Temple and Schur bounds for Cu₆ as a closed ladder of 3 rungs with crossed diagonals

All 6 sites are Cu²⁺ (s = 1/2). H = Σ J Sᵢ·Sⱼ over 15 bonds (model values, cm⁻¹):
J = 60 on 1–5, 1–6, 2–4, 2–6, 3–4, 3–5
J = 11 on 1–4
J = 10 on 2–5, 3–6
J = −10 on 1–2, 1–3, 2–3, 4–5, 4–6, 5–6
Bound E(S), the lowest energy of total spin S, and find the ground state's spin.

Bounds are rounded outwards (lower ones down, upper ones up), and the squared elements w and the terms of Schur's sum are rounded up. Errors and differences come from the printed numbers.

With S(…) summing spins, H is H₀ = −10 S₁·S₃ − 10 S(1,3)·S₂ − 10 S₄·S₆ − 10 S(4,6)·S₅ + 60 S(1,2,3)·S(4,5,6) plus V = −49 S₁·S₄ − 50 S₂·S₅ − 50 S₃·S₆. If S(1,3), S(1,2,3), S(4,6) and S(4,5,6) have spins a, b, c and d, H₀ has Kambe's levels ε = −35 b(b+1) − 35 d(d+1) + 30 S(S+1) + 22.5. Piece by piece,
  −49 S₁·S₄ ≥ −49×(1/2)×(1/2) = −12.25
  −50 S₂·S₅ ≥ −50×(1/2)×(1/2) = −12.5
  −50 S₃·S₆ ≥ −50×(1/2)×(1/2) = −12.5
So V ≥ −12.25 − 12.5 − 12.5 = −37.25.

By Weyl, a sector's nth level is at least its nth ε − 37.25; ρ is this bound for n = 2. Its first Kambe state has ⟨H⟩ = η ≥ E, where each bond of V adds J × projection factors × the dot product of the groups it joins. V's squared elements w to other states follow from 6j symbols, and only nonzero ones are listed. Temple gives E ≥ η − Σw/(ρ − η) if η < ρ. The Schur complement gives E ≥ L if L < ρ and Σ w/(ε − 37.25 − L) ≤ η − L.

S = 0, 5 multiplets: (a, b, c, d) = (1, 3/2, 1, 3/2) at ε = −240, (0, 1/2, 0, 1/2) at −30, (0, 1/2, 1, 1/2) at −30, (1, 1/2, 0, 1/2) at −30, …
  η = −240 − 49×(1/3)×(1/3)×(−15/4) − 50×(1/3)×(1/3)×(−15/4) − 50×(1/3)×(1/3)×(−15/4) = −2135/12, between −177.917 and −177.916, and ρ = −67.25.
  To (0, 1/2, 0, 1/2) at −30: w = (−49 − 50)²×1/8 < 1225.2
  To (0, 1/2, 1, 1/2) at −30: w = (−49 + 50)²×1/24 < 0.041667
  To (1, 1/2, 0, 1/2) at −30: w = (−49 + 50)²×1/24 < 0.041667
  To (1, 1/2, 1, 1/2) at −30: w = (−49 − 4×50 − 50)²×1/72 < 1241.7
  Temple: E ≥ −177.917 − 2466.983334/110.666 ≥ −200.3.
  Schur: L = −197 works, as 1225.2/129.75 + 0.041667/129.75 + 0.041667/129.75 + 1241.7/129.75 ≤ 9.443 + 0.001 + 0.001 + 9.57 = 19.015 ≤ 19.083.

S = 1, 9 multiplets: (a, b, c, d) = (1, 3/2, 1, 3/2) at ε = −180, (0, 1/2, 1, 3/2) at −75, (1, 1/2, 1, 3/2) at −75, (1, 3/2, 0, 1/2) at −75, …
  η = −180 − 49×(1/3)×(1/3)×(−11/4) − 50×(1/3)×(1/3)×(−11/4) − 50×(1/3)×(1/3)×(−11/4) = −4841/36, between −134.473 and −134.472, and ρ = −112.25.
  To (0, 1/2, 1, 3/2) at −75: w = (−49 + 50)²×5/108 < 0.046297
  To (1, 1/2, 1, 3/2) at −75: w = (−49 + 2×50 − 50)²×5/324 < 0.015433
  To (1, 3/2, 0, 1/2) at −75: w = (−49 + 50)²×5/108 < 0.046297
  To (1, 3/2, 1, 1/2) at −75: w = (−49 + 2×50 − 50)²×5/324 < 0.015433
  To (0, 1/2, 0, 1/2) at 30: w = (−49 − 50)²×5/72 < 680.63
  To (0, 1/2, 1, 1/2) at 30: w = (−49 + 50)²×5/216 < 0.023149
  To (1, 1/2, 0, 1/2) at 30: w = (−49 + 50)²×5/216 < 0.023149
  To (1, 1/2, 1, 1/2) at 30: w = (−49 − 4×50 − 50)²×5/648 < 689.83
  Temple: E ≥ −134.473 − 1370.629758/22.222 ≥ −196.2.
  Schur: L = −144.5 works, as 0.046297/32.25 + 0.015433/32.25 + 0.046297/32.25 + 0.015433/32.25 + 680.63/137.25 + 0.023149/137.25 + 0.023149/137.25 + 689.83/137.25 ≤ 0.002 + 0.001 + 0.002 + 0.001 + 4.96 + 0.001 + 0.001 + 5.027 = 9.995 ≤ 10.027.

Diagonalization certifies −189.08 ≤ E(0) ≤ −189.07. Errors from that upper end, relative to η − E ≈ −177.916 + 189.07 = 11.154, with Schur and Ritz keeping the lowest Kambe states exactly:
  Weyl: ≥ −277.25 (791%)
  Temple: ≥ −200.3 (101%)
  1 state: ≥ −197 (71%), ≤ −177.916 (100%)
Second-order perturbation theory, −177.916 − 1225.2/210 − 0.041667/210 − 0.041667/210 − 1241.7/210 ≈ −189.66, is too low by 5.3% of η − E.

For other spins Weyl gives E(2) ≥ −97.25 from (1, 3/2, 1, 3/2), E(3) ≥ 82.75 from (1, 3/2, 1, 3/2). So S = 0 is lowest, by between −144.5 + 189.07 = 44.57 and −134.472 + 189.08 = 54.608 cm⁻¹.